Ground-state bootstrap of a loop of three Josephson junctions

Superconducting islands 1 and 2 and the ground, 0, are joined by the junctions 1–0 (area 0.5), 1–2 (two pairs at a time) and 2–0 (area 0.5). A junction of the default area, 1, has capacitance C and Josephson energy 2, in units of e²/2C. H = 4nᵀc⁻¹n + V, where c is the capacitance matrix in units of C, nⱼ = −i ∂/∂φⱼ counts Cooper pairs, with no cut-off, and
  V = −cos φ₁ − cos φ₂ − 2 cos(2φ₁ − 2φ₂).
Bound the ground energy E₀ on both sides.

Bounds are rounded outwards (lower ones down, upper ones up). Gaps and growth factors come from the printed numbers, and keep two significant digits.

Here c = [1.5, −1; −1, 1.5], so the charging energy is 4.8n₁² + 6.4n₁n₂ + 4.8n₂². The ground state is invariant under (φ₁, φ₂) → (−φ₁, −φ₂) and (φ₁, φ₂) → (φ₂, φ₁). For an angle θ, write i[H, θ] = 2κm with [θ, m] = i, and V′ = i[m, V]. The stationarity of m sin tθ is the recursion 2κt⟨m cos tθ m⟩ = ⟨V′ sin tθ⟩ − ½κt³⟨cos tθ⟩. For instance, at t = 1:
  θ = 2φ₁ − 2φ₂: κ = 12.8, m = 0.25n₁ − 0.25n₂, V′ = 0.25 sin φ₁ − 0.25 sin φ₂ + 2 sin(2φ₁ − 2φ₂)
    ⟨m cos θ m⟩ = (40 + 5⟨cos(2φ₁ − φ₂)⟩ + 5⟨cos(φ₁ − 2φ₂)⟩ − 256⟨cos(2φ₁ − 2φ₂)⟩ − 5⟨cos(3φ₁ − 2φ₂)⟩ − 5⟨cos(2φ₁ − 3φ₂)⟩ − 40⟨cos(4φ₁ − 4φ₂)⟩)/1024
  θ = φ₁: κ = 4.8, m = (3n₁ + 2n₂)/3, V′ = (3 sin φ₁ + 2 sin φ₂ + 4 sin(2φ₁ − 2φ₂))/3
    ⟨m cos θ m⟩ = (15 − 72⟨cos φ₁⟩ − 15⟨cos 2φ₁⟩ − 10⟨cos(φ₁ + φ₂)⟩ + 10⟨cos(φ₁ − φ₂)⟩ + 20⟨cos(φ₁ − 2φ₂)⟩ − 20⟨cos(3φ₁ − 2φ₂)⟩)/288

For a real periodic F, H is the local energy ε = (H exp F)/exp F plus a positive form in the operators ∂ⱼ − ∂ⱼF. Take
  F = 0.17 cos φ₁ + 0.17 cos φ₂ + 0.14 cos(2φ₁ − 2φ₂)
  ∂₁F = −0.17 sin φ₁ − 0.28 sin(2φ₁ − 2φ₂)
  ∂₂F = −0.17 sin φ₂ + 0.28 sin(2φ₁ − 2φ₂)
  ε = −0.26416 − 0.184 cos φ₁ − 0.184 cos φ₂ + 0.06936 cos 2φ₁ + 0.09248 cos(φ₁ + φ₂) − 0.09248 cos(φ₁ − φ₂) + 0.06936 cos 2φ₂ − 0.07616 cos(2φ₁ − φ₂) − 0.07616 cos(φ₁ − 2φ₂) − 0.208 cos(2φ₁ − 2φ₂) + 0.07616 cos(3φ₁ − 2φ₂) + 0.07616 cos(2φ₁ − 3φ₂) + 0.12544 cos(4φ₁ − 4φ₂)
A sum of squares proves ε ≥ −0.84, so E₀ ≥ −0.84.

At level L, an operator O combines products of up to L of V's exponentials, and of up to L − 1 with one nⱼ. Every state has ⟨O†O⟩ ≥ 0, and the ground state is stationary and has ⟨O†[H, O]⟩ ≥ 0 too. The least and greatest ⟨H⟩ that they allow bound E₀, by exactly checked semidefinite duals. The gap is from the lower bound to the best trial energy, relative to the energy gained from V, −E₀ ≈ 0.368.

L | operators | lower, from ⟨O†O⟩ alone | lower | upper | gap | seconds
1 | 9 | −0.882 | −0.531 | none | 0.44 | 0.1
2 | 39 | −0.3773 | −0.36834 | 2.640 | 8.7×10⁻⁴ | 0.3
3 | 103 | −0.368107 | −0.368018661 | 1.373 | 1.6×10⁻⁸ | 3

Trial states give E₀ ≤ −0.205 (a product state) and E₀ ≤ −0.368018655 (all |nⱼ| ≤ 15). The bootstrap's upper bound can't pass about 0.40, the ground energy with n shifted by (1/3, 1/3), whose commutators are the same. With constraints left out at level 2:

restriction | lower | distance from the best trial energy grows by
only multiples of one term's angle | −0.392 | ×75
⟨O†[H, O]⟩ ≥ 0 only at level 1, stationarity kept | −0.3731 | ×16
no product of two exponentials | −0.402 | ×110
no new operator uses 2φ₁ − 2φ₂ | −0.384 | ×50
no new operator uses φ₁ or φ₂ | −0.445 | ×240

The constraints bound other means too. The last two columns are uncertified.

mean of | certified at level 2, with ⟨H⟩ ≤ the trial energy | an optimum of ⟨O†O⟩ ≥ 0 at level 1 | product state
cos φ₁ | [0.2141, 0.2235] | 0.45 | 0.20
cos(2φ₁ − 2φ₂) | [0.1555, 0.1598] | 0.31 | 0.00030
n₁² | [0.0731, 0.0780] | 0.12 | 0.021
n₁n₂ | [−0.0552, −0.0511] | −0.085 | 0 within 10⁻⁴

Second-order perturbation theory gives −0.36458, which is provably too high.